Making a bootstrap see the offset charge of a loop of three Josephson junctions

Superconducting islands 1 and 2 and the ground, 0, are joined by the junctions 1–0, 1–2 (flux phase π) and 2–0. A junction of the default area, 1, has capacitance C and Josephson energy 0.25, in units of e²/2C. A further capacitance 2C joins each of 1–0 and 2–0. H = 4(n − g)ᵀc⁻¹(n − g) + V, where c is the capacitance matrix in units of C, nⱼ = −i ∂/∂φⱼ counts Cooper pairs, with no cut-off, the offset charges are g = (0.5, 0.5), and
  V = −0.25 cos φ₁ − 0.25 cos φ₂ + 0.25 cos(φ₁ − φ₂).
Bound the ground energy E₀.

Bounds, including those on the charging energy, ε and the shift, are rounded outwards (lower ones down, upper ones up). Gaps and percentages come from the printed numbers.

Here c = [4, −1; −1, 4], so the charging energy at g = 0 is (16n₁² + 8n₁n₂ + 16n₂²)/15. With the offsets it is (16n₁² + 8n₁n₂ + 16n₂² − 20n₁ − 20n₂ + 10)/15. With uⱼ = exp(iφⱼ), n − g has the same commutators as n, so squares alone can't prove more than the ground energy at g = 0. But charges are integers, which makes each of these products P nonnegative:
  n₁(n₁ − 1), n₂(n₂ − 1), (n₁ + n₂ − 1)(n₁ + n₂ − 2), (n₁ − n₂)(n₁ − n₂ − 1)

Subtracting
  0.7n₁(n₁ − 1) + 0.7n₂(n₂ − 1)
leaves the charging energy (11n₁² + 16n₁n₂ + 11n₂² − 19n₁ − 19n₂ + 20)/30, which is at least 0.35 for all real n. Its offset can only raise the energy, so E₀ ≥ 0.35 + min ε, where ε is the local energy of any exp F under (11n₁² + 16n₁n₂ + 11n₂²)/30 + V. Take
  F = 0.41 cos φ₁ + 0.41 cos φ₂ − 0.52 cos(φ₁ − φ₂)
  ∂₁F = −0.41 sin φ₁ + 0.52 sin(φ₁ − φ₂)
  ∂₂F = −0.41 sin φ₂ − 0.52 sin(φ₁ − φ₂)
  ε = (−53206 − 47008 cos φ₁ − 47008 cos φ₂ + 18491 cos 2φ₁ + 26896 cos(φ₁ + φ₂) + 60704 cos(φ₁ − φ₂) + 18491 cos 2φ₂ − 12792 cos(2φ₁ − φ₂) − 12792 cos(φ₁ − 2φ₂) + 16224 cos(2φ₁ − 2φ₂))/600000
A sum of squares proves ε ≥ −0.183, so E₀ ≥ 0.167. On the charge states (−1, 1), (0, 1), (1, −1), (1, 0), (2, 0),
  H = [34/15, −0.125, 0, 0, 0; −0.125, 0.4, 0, 0.125, 0; 0, 0, 34/15, −0.125, 0; 0, 0.125, −0.125, 0.4, −0.125; 0, 0, 0, −0.125, 34/15],
and the vector (−0.06, −0.97, 0.06, 1, 0.06) gives E₀ ≤ 0.2633.

Level L imposes ⟨O†O⟩ ≥ 0 on products of up to L of V's exponentials, or up to L − 1 and one charge, and ⟨O†PO⟩ ≥ 0 on products of up to L − 1. The duals are checked exactly. The gap is the distance to the best upper bound, relative to the shift E₀(g) − E₀(0) ≈ 0.319.

L | free moments | lower bound without P | with P | gap | seconds
1 | 20 | −0.102 | 0.158 | 0.31 | 0.02
2 | 98 | −0.0634 | 0.2535 | 0.0071 | 0.4
3 | 248 | −0.06293 | 0.25542 | 0.0011 | 8

A trial state with all |nⱼ| ≤ 15 gives E₀ ≤ 0.25577. At g = 0, the last bound without P and a similar trial state put E₀(0) in [−0.06293, −0.06291], so the shift lies in [0.31833, 0.31870]. At level 2 the heaviest term with P is about 0.70 O†PO, with P = n₁(n₁ − 1) and O ≈ 1 − 0.1u₁ + 0.1u₂ + 0.1u₂⁻¹ − 0.1u₁⁻¹, rounded to tenths and without any smaller terms.

kept at level 2 (selected cases) | lower bound | part of the full gain
no P | −0.0634 | 0%
only ⟨P⟩ ≥ 0 | 0.1977 | 82.4%
only single islands' P | 0.2535 | 100%
only P = n₁(n₁ − 1) | 0.1091 | 54.4%
only P = n₂(n₂ − 1) | 0.1091 | 54.4%
only P = (n₁ + n₂ − 1)(n₁ + n₂ − 2) | −0.0634 | 0%
everything | 0.2535 | 100%

The last optimum without P has ⟨n⟩ = g, and its least ⟨P⟩ is ⟨n₂(n₂ − 1)⟩ = −0.23, which no integer charge allows.

As the first offset varies, with the products P shifted to follow it:

g₁ | E₀, from level 2 and a trial state
0 | [0.11917, 0.11964]
0.1 | [0.12557, 0.12610]
0.2 | [0.14508, 0.14581]
0.3 | [0.1777, 0.1791]
0.4 | [0.2211, 0.2233]